Free energy of the Ising antiferromagnet in a field on the rutile net

The infinite rutile net has sites A to F in each cell (x,y,z). The bonds are A–B(1,0,0), A–C(0,−1,0), A–D, A–D(0,0,−1), A–E, A–E(0,0,−1), B–F, B–F(0,0,−1), C–F, C–F(0,0,−1), D–F(1,−1,0), E–F and their translates, where a bare letter means cell 0. Each site has a spin + or −, and δᵢⱼ is 1 for equal spins and 0 otherwise, while uᵢ is 1 for + and 0 for −. The Boltzmann weight has a factor (1/2)^δᵢⱼ for each bond and 4^uᵢ for each site. Up to a shift of the energy's zero, that is H = −ΣJσᵢσⱼ − hΣσᵢ with βJ = −0.347 and βh = 0.693. Z sums these weights on a box of N sites with free boundaries. Bound p = lim (ln Z)/N, which is −βf per site.

Bounds are rounded outwards (lower ones down, upper ones up). Gaps and percentages come from the printed numbers.

Give the states +, − independent probabilities (1/12, 11/12) on A and F; (20/21, 1/21) on B, C, D and E. By Gibbs–Bogoliubov, p is at least any state's entropy plus its mean log weight, here 0.22324 + (31/126) ln(1/2) + 0.66270 ln 4, so p ≥ 0.9714.

Order the sites by z, then y, then x, then letter, and write the weight as a product of one factor W per site, which depends on that site and on a few earlier ones, its shield. Summing over the last site turns its W into a number R(shield), and so on backwards, so each site multiplies Z by between min R and max R. Moving a positive factor from some sites in one W to their translates in another leaves p unchanged, and can make R more even. Each site is numbered 0, and its shield 1, 2, … is the first k of its list, but always includes those before the semicolon, with which it interacts.
A: C(0,−1,0), E(0,0,−1), D(0,0,−1); F(1,−1,0), F(1,0,−1), F(0,−1,0), F(0,0,−1), A(−1,0,0), D(0,1,−1), E(0,1,−1)
B: A(−1,0,0), F(0,0,−1); A, D(−1,0,0), E(−1,0,0), D(0,1,−1), E(0,1,−1), C(−1,0,0), D(−1,1,−1), E(−1,1,−1)
C: F(0,0,−1); B, D(0,1,−1), E(0,1,−1), A, F(1,1,−1), D(−1,0,0), E(−1,0,0), C(−1,0,0), D(−1,1,−1)
D: A, F(1,−1,0); F(0,−1,0), C, B, F(1,0,−1), D(−1,0,0), E(−1,0,0), D(0,−1,0), E(0,−1,0)
E: A; D, C, B, F(0,−1,0), D(−1,0,0), E(−1,0,0), C(−1,0,0), D(−1,1,−1), E(−1,1,−1)
F: E, C, B; D(−1,0,0), E(−1,0,0), C(−1,0,0), D(−1,1,−1), E(−1,1,−1), F(−1,0,0), F(0,1,−1)

With nothing moved, only the sites that interact with site 0 matter.
A: W = (1/2)^(δ₀₁ + δ₀₂ + δ₀₃) · 4^u₀, so R(+−−) = R(−+−) = R(−−+) = 2 + 1/4 = 9/4, R(−−−) = 4 + 1/8 = 33/8, and otherwise R = 3/2.
B: W = (1/2)^(δ₀₁ + δ₀₂) · 4^u₀, so R(++) = 2, R(+−) = R(−+) = 2 + 1/2 = 5/2, R(−−) = 4 + 1/4 = 17/4.
C: W = (1/2)^δ₀₁ · 4^u₀, so R(+) = 2 + 1 = 3, R(−) = 4 + 1/2 = 9/2.
D: W = (1/2)^(δ₀₁ + δ₀₂) · 4^u₀, so R(++) = 2, R(+−) = R(−+) = 2 + 1/2 = 5/2, R(−−) = 4 + 1/4 = 17/4.
E: W = (1/2)^δ₀₁ · 4^u₀, so R(+) = 2 + 1 = 3, R(−) = 4 + 1/2 = 9/2.
F: W = (1/2)^(δ₀₁ + δ₀₂ + δ₀₃) · 4^u₀, so R(+−−) = R(−+−) = R(−−+) = 2 + 1/4 = 9/4, R(−−−) = 4 + 1/8 = 33/8, and otherwise R = 3/2.
Hence 3/2 × 2 × 3 × 2 × 3 × 3/2 ≤ e^(6p) ≤ 33/8 × 17/4 × 9/2 × 17/4 × 9/2 × 33/8, and 0.732 ≤ p ≤ 1.457.

At k = 1, move factors from 1 of B to 0 of A; 2 of B to 0 of F; 1 of C to 0 of F; 1 of D to 0 of A; 2 of D to 0 of F; 1 of E to 0 of A; 2 of F to 0 of C and 1 of F to 0 of E.
A: W = (1/2)^(δ₀₁ + δ₀₂ + δ₀₃) · 4^u₀ · (7/10)^(2u₀) · (2/3)^u₀, so R(+++) = 49/300 + 1 = 349/300, R(++−) = R(+−+) = R(−++) = 49/150 + 1/2 = 62/75, R(+−−) = R(−+−) = R(−−+) = 49/75 + 1/4 = 271/300, R(−−−) = 98/75 + 1/8 = 859/600.
B: W = (1/2)^(δ₀₁ + δ₀₂) · 4^u₀ · (10/7)^(u₁ + u₂), so R(++) = 2×100/49 = 200/49, R(+−) = R(−+) = 20/7 + 5/7 = 25/7, R(−−) = 4 + 1/4 = 17/4.
C: W = (1/2)^δ₀₁ · 4^u₀ · (3/2)^u₁ · (11/12)^u₀, so R(+) = 11/4 + 3/2 = 17/4, R(−) = 11/3 + 1/2 = 25/6.
D: W = (1/2)^(δ₀₁ + δ₀₂) · 4^u₀ · (10/7)^(u₁ + u₂), so R(++) = 2×100/49 = 200/49, R(+−) = R(−+) = 20/7 + 5/7 = 25/7, R(−−) = 4 + 1/4 = 17/4.
E: W = (1/2)^δ₀₁ · 4^u₀ · (3/2)^u₁ · (11/12)^u₀, so R(+) = 11/4 + 3/2 = 17/4, R(−) = 11/3 + 1/2 = 25/6.
F: W = (1/2)^(δ₀₁ + δ₀₂ + δ₀₃) · 4^u₀ · (7/10)^(2u₀) · (2/3)^u₀ · (12/11)^(u₁ + u₂), so R(+++) = 0.194 + 1.190 = 1.384, R(++−) = 0.3888 + 0.5950 = 0.9838, R(+−+) = R(−++) = 0.35636 + 0.54545 ≈ 0.9018, R(+−−) = R(−+−) = 0.71273 + 0.27273 ≈ 0.9855, R(−−+) = 0.6533 + 0.2500 = 0.9033, R(−−−) = 1.307 + 0.125 = 1.432.
Hence, rounding outwards, 62/75 × 25/7 × 25/6 × 25/7 × 25/6 × 0.9018 ≤ e^(6p) ≤ 859/600 × 17/4 × 17/4 × 17/4 × 17/4 × 1.432, and 0.851 ≤ p ≤ 1.085.

Next, arbitrary moved factors are optimized for each side separately, the lower one by a local search. The upper bound is then the Markov entropy decomposition, which replaces the entropy per site by that of a site given its shield. Gaps are relative to Δ = p − 0.6931, the gain over uniformly random states, which is 0.292 at the midpoint of the best bounds.
k | shield states | p ≥ | p ≤ | gap/Δ | time
1 | 28 | 0.980 | 1.044 | 22% | 0.2 s
2 | 32 | 0.981 | 1.013 | 11% | 0.2 s
3 | 48 | 0.981 | 1.013 | 11% | 0.3 s
4 | 96 | 0.982 | 0.996 | 4.8% | 0.3 s
6 | 384 | 0.9837 | 0.9879 | 1.4% | 0.6 s
8 | 1,536 | 0.9839 | 0.9859 | 0.68% | 3 s
10 | 6,144 | 0.9840 | 0.9853 | 0.45% | 19 s

The Bethe approximation, 0.9838, lies 0.068% of Δ below the best lower bound. At k = 6, the upper bound is 1.457 with nothing moved, 1.0432 with one-site factors, 0.9883 with pairs and 0.9879 with triples, as with all factors.

The local distribution that attains the k = 10 upper bound has, uncertified, ⟨δᵢⱼ⟩ = 0.160 and ⟨uᵢ⟩ = 0.662, against 0.123 and 0.663 in the product state. With the weight 4^(uᵢ) changed to w^(uᵢ), the bounds on p are these.
w | product state ≥ | k = 6 ≥ | k = 6 ≤
5/3 | 0.404 | 0.421 | 0.435
5/2 | 0.662 | 0.6769 | 0.6837
3 | 0.781 | 0.7947 | 0.8001
4 | 0.971 | 0.9837 | 0.9879
5 | 1.121 | 1.1328 | 1.1363
6 | 1.244 | 1.2563 | 1.2593
10 | 1.598 | 1.6100 | 1.6122